Ground-state bootstrap of two planar rotors with antiferromagnetic coupling

The angles φⱼ have period 2π, and nⱼ = −i ∂/∂φⱼ has no cut-off. H = n₁² + n₂² + V, with
  V = cos 2φ₁ + 6 cos(φ₁ − φ₂) − 4 cos 2φ₂.
Bound the ground energy E₀ on both sides.

Bounds are rounded outwards (lower ones down, upper ones up). Gaps and growth factors come from the printed numbers.

The ground state is invariant under (φ₁, φ₂) → (−φ₁, −φ₂) and (φ₁, φ₂) → (φ₁ + π, φ₂ + π). For an angle θ, write i[H, θ] = 2κm with [θ, m] = i, and V′ = i[m, V]. The stationarity of m sin tθ is the recursion 2κt⟨m cos tθ m⟩ = ⟨V′ sin tθ⟩ − ½κt³⟨cos tθ⟩. For instance, at t = 1:
  θ = 2φ₁: κ = 4, m = 0.5n₁, V′ = −sin 2φ₁ − 3 sin(φ₁ − φ₂)
    ⟨m cos θ m⟩ = (−1 − 4⟨cos 2φ₁⟩ − 3⟨cos(φ₁ + φ₂)⟩ + ⟨cos 4φ₁⟩ + 3⟨cos(3φ₁ − φ₂)⟩)/16
  θ = φ₁ − φ₂: κ = 2, m = 0.5n₁ − 0.5n₂, V′ = −sin 2φ₁ − 6 sin(φ₁ − φ₂) − 4 sin 2φ₂
    ⟨m cos θ m⟩ = −0.75 + 0.375⟨cos(φ₁ + φ₂)⟩ − 0.25⟨cos(φ₁ − φ₂)⟩ + 0.125⟨cos(3φ₁ − φ₂)⟩ + 0.75⟨cos(2φ₁ − 2φ₂)⟩ − 0.5⟨cos(φ₁ − 3φ₂)⟩
  θ = 2φ₂: κ = 4, m = 0.5n₂, V′ = 3 sin(φ₁ − φ₂) + 4 sin 2φ₂
    ⟨m cos θ m⟩ = (4 − 3⟨cos(φ₁ + φ₂)⟩ − 4⟨cos 2φ₂⟩ + 3⟨cos(φ₁ − 3φ₂)⟩ − 4⟨cos 4φ₂⟩)/16

For a real periodic F, H is the local energy ε = (H exp F)/exp F plus a positive form in the operators ∂ⱼ − ∂ⱼF. Take
  F = −0.8 cos(φ₁ − φ₂) + 0.5 cos 2φ₂
  ∂₁F = 0.8 sin(φ₁ − φ₂)
  ∂₂F = −0.8 sin(φ₁ − φ₂) − sin 2φ₂
  ε = −1.14 + cos 2φ₁ + 0.8 cos(φ₁ + φ₂) + 4.4 cos(φ₁ − φ₂) − 2 cos 2φ₂ + 0.64 cos(2φ₁ − 2φ₂) − 0.8 cos(φ₁ − 3φ₂) + 0.5 cos 4φ₂
A sum of squares proves ε ≥ −5.85, so E₀ ≥ −5.85. With more harmonics,
  F = −0.13 cos 2φ₁ − 0.24 cos(φ₁ + φ₂) − 1.31 cos(φ₁ − φ₂) + 0.49 cos 2φ₂ − 0.05 cos(2φ₁ − 2φ₂) + 0.05 cos(φ₁ − 3φ₂)
  ε = −2.3102 + 0.578 cos 2φ₁ + 0.4832 cos(φ₁ + φ₂) + 3.1438 cos(φ₁ − φ₂) − 1.804 cos 2φ₂ + 0.0338 cos 4φ₁ + 0.0624 cos(3φ₁ + φ₂) + 0.3406 cos(3φ₁ − φ₂) + 0.0576 cos(2φ₁ + 2φ₂) + 1.3401 cos(2φ₁ − 2φ₂) − 0.2222 cos(φ₁ + 3φ₂) − 0.7838 cos(φ₁ − 3φ₂) + 0.4562 cos 4φ₂ + 0.026 cos(4φ₁ − 2φ₂) + 0.249 cos(3φ₁ − 3φ₂) − 0.36 cos(2φ₁ − 4φ₂) + 0.147 cos(φ₁ − 5φ₂) + 0.01 cos(4φ₁ − 4φ₂) − 0.02 cos(3φ₁ − 5φ₂) + 0.0125 cos(2φ₁ − 6φ₂)
Now ε ≥ −5.49, so E₀ ≥ −5.49.

At level L, an operator O combines products of up to L of V's exponentials, and of up to L − 1 with one nⱼ. Every state has ⟨O†O⟩ ≥ 0, and the ground state is stationary and has ⟨O†[H, O]⟩ ≥ 0 too. The least and greatest ⟨H⟩ that they allow bound E₀, by exactly checked semidefinite duals. The gap is from the lower bound to the best trial energy, relative to the zero-point energy, E₀ − min V ≈ 3.91.

L | operators | lower, from ⟨O†O⟩ alone | lower | upper | gap | seconds
1 | 9 | −5.59 | −5.47 | none | 0.096 | 0.09
2 | 35 | −5.136 | −5.1026 | −4.01 | 0.0021 | 0.5
3 | 85 | −5.1008 | −5.094459 | −4.96 | 1.6×10⁻⁵ | 7

Trial states give E₀ ≤ −4.82 (a product state) and E₀ ≤ −5.094397 (all |nⱼ| ≤ 15). With constraints left out at level 2:

restriction | lower | distance from the best trial energy grows by
no exponential multiplies an nⱼ | −5.181 | ×11
only multiples of one term's angle | −5.116 | ×2.6
⟨O†[H, O]⟩ ≥ 0 only at level 1, stationarity kept | −5.131 | ×4.5
no product of two exponentials | −5.159 | ×7.9
no new operator uses φ₁ − φ₂ | −5.127 | ×4.0

The constraints bound other means too. The last two columns are uncertified.

mean of | certified at level 2, with ⟨H⟩ ≤ the trial energy | an optimum of ⟨O†O⟩ ≥ 0 at level 1 | product state
cos(φ₁ − φ₂) | [−0.7812, −0.7752] | −0.78 | −0.74
cos 2φ₁ | [0.298, 0.330] | 0.29 | 0.42
cos 2φ₂ | [0.619, 0.652] | 0.66 | 0.70
n₁² | [0.527, 0.556] | 0.44 | 0.58
n₁n₂ | [−0.357, −0.316] | −0.30 | 0 within 10⁻⁴
n₂² | [1.224, 1.314] | 0.97 | 1.39

The mean of cos 2φ₁ is provably positive, so that term is frustrated. The harmonic approximation min V + ½Σω, with min V ≈ −9 and ω ≈ 0.822, 6.879, gives −5.1495, which is provably too low.